A waveguide of width 2 with two bulges

x | 0 | 6 | 9 | 10 | 16 | 18 | 22
ceiling | 2 | 4 | 4 | 3 | 1 | 1 | 0
floor | 0 | 0 | 1 | −1 | −3 | −2 | −2

Two hard walls run straight between these heights, and level beyond them. Bound the eigenvalues λₙ of −∇² below the continuum.

Bounds are rounded outwards (lower ones down, upper ones up), and all levels with the potential V are rounded down. Gaps and percentages come from the printed numbers.

The continuum's edge is π²/4 = 2.467401. A cross-section of width w costs at least V = π²/w², so the lowest level of −f″ + Vf is a lower bound. Trial states f(x) times the local transverse ground state instead see W = V + (π²(a² + ab + b²)/3 + (a − b)²/4)/w², where a and b are the floor's and ceiling's slopes. So every level of −f″ + Wf is an upper bound (Born–Huang).

x | w | a, b | Ww²
0 to 6 | 2 to 4 | 0, 1/3 | 28π²/27 + 1/36 = 10.26
6 to 9 | 4 to 3 | 1/3, 0 | 28π²/27 + 1/36 = 10.26
9 to 10 | 3 to 4 | −2, −1 | 10π²/3 + 1/4 = 33.15
10 to 16 | 4 | −1/3, −1/3 | 10π²/9 = 10.97
16 to 18 | 4 to 3 | 1/2, 0 | 13π²/12 + 1/16 = 10.75
18 to 22 | 3 to 2 | 0, −1/4 | 49π²/48 + 1/64 = 10.09

At the energy edge − κ², the solution that decays on the left starts with f′/f = κ. By Sturm, a level lies lower exactly if f has a node or ends with f′/f < −κ. In unit steps, integrate with each step's least V at κ = 1.4, and with its largest W at κ = 1.2. The integration carries unrounded values.

to x | w there | least V | f′/f | largest W | f′/f
1 | 7/3 | 1.813 | 1.166 | 2.566 | 1.237
2 | 8/3 | 1.388 | 0.970 | 1.885 | 0.969
3 | 3 | 1.097 | 0.807 | 1.443 | 0.720
4 | 10/3 | 0.888 | 0.667 | 1.140 | 0.489
5 | 11/3 | 0.734 | 0.542 | 0.924 | 0.253
6 | 4 | 0.617 | 0.425 | 0.763 | −0.029
7 | 11/3 | 0.617 | 0.376 | 0.763 | −0.329
8 | 10/3 | 0.734 | 0.435 | 0.924 | −0.662
9 | 3 | 0.888 | 0.558 | 1.140 | −1.531
10 | 4 | 0.617 | 0.431 | 3.683 | −0.167
11 | 4 | 0.617 | 0.379 | 0.685 | −0.682
12 | 4 | 0.617 | 0.355 | 0.685 | −4.7
13 | 4 | 0.617 | 0.343 | 0.685 | node
14 | 4 | 0.617 | 0.337 | 0.685 | –
15 | 4 | 0.617 | 0.334 | 0.685 | –
16 | 4 | 0.617 | 0.332 | 0.685 | –
17 | 7/2 | 0.617 | 0.332 | 0.878 | –
18 | 3 | 0.806 | 0.463 | 1.195 | –
19 | 11/4 | 1.097 | 0.690 | 1.334 | –
20 | 5/2 | 1.305 | 0.856 | 1.615 | –
21 | 9/4 | 1.579 | 1.011 | 1.993 | –
22 | 2 | 1.950 | 1.182 | 2.523 | –

The first ends above −1.4 with no node, so no level is below 0.5074. The second has a node, so λ₁ ≤ 1.028. These and finer steps give these levels, where with V only the first is a bound:

step | levels with V | with W
1 | 0.6791, 0.8001, 0.9420, 1.185, 1.398, 1.635, 1.881, 2.125, 2.3834 | 0.8213, 1.028, 1.191, 1.571, 1.654, 2.067, 2.185
1/4 | 0.6970, 0.8461, 0.9798, 1.250, 1.457, 1.707, 1.957, 2.210, 2.4496 | 0.8054, 0.9578, 1.137, 1.474, 1.578, 1.955, 2.079, 2.4251
1/32 | 0.7020, 0.8615, 0.9921, 1.271, 1.476, 1.730, 1.980, 2.237, 2.46367 | 0.8013, 0.9399, 1.123, 1.447, 1.558, 1.925, 2.051, 2.3975

Cutting off a lead 1.5 widths down with a Robin wall of coefficient κ leaves a tail that costs at least its threshold minus κ². So λₙ is at least the smaller of that and the cut region's n-th level, which finite elements bound by Lehmann–Goerisch. The same functions, with tails that decay at the rate κ, give upper bounds. Binding is the edge minus the upper bound.

n | κ | lower | upper | binding/edge | gap/binding
1 | 1.296 | 0.786823 | 0.786825 | 68.1% | 0.00012%
2 | 1.242 | 0.922328 | 0.922335 | 62.6% | 0.00045%
3 | 1.176 | 1.08229 | 1.08231 | 56.1% | 0.0014%
4 | 1.045 | 1.37500 | 1.37505 | 44.3% | 0.0046%
5 | 0.9786 | 1.50954 | 1.50955 | 38.8% | 0.0010%
6 | 0.8105 | 1.81026 | 1.81033 | 26.6% | 0.011%
7 | 0.7047 | 1.97055 | 1.97056 | 20.1% | 0.0020%
8 | 0.4314 | 2.28114 | 2.28119 | 7.55% | 0.027%
9 | 0.1354 | 2.449004 | 2.449036 | 0.74% | 0.17%

Neumann cuts at x = 0 and 22 leave level 10 at or above 2.716, so exactly nine levels lie below the edge. Of the binding energies of the first nine, in steps of 1/32, V gives 105%, 104%, 107%, 110%, 104%, 112%, 98%, 124% and 20%, and W gives 99%, 99%, 97%, 93%, 95%, 83%, 84%, 38% and nothing. V overestimates λ₇, which shows that its excited levels are no lower bounds.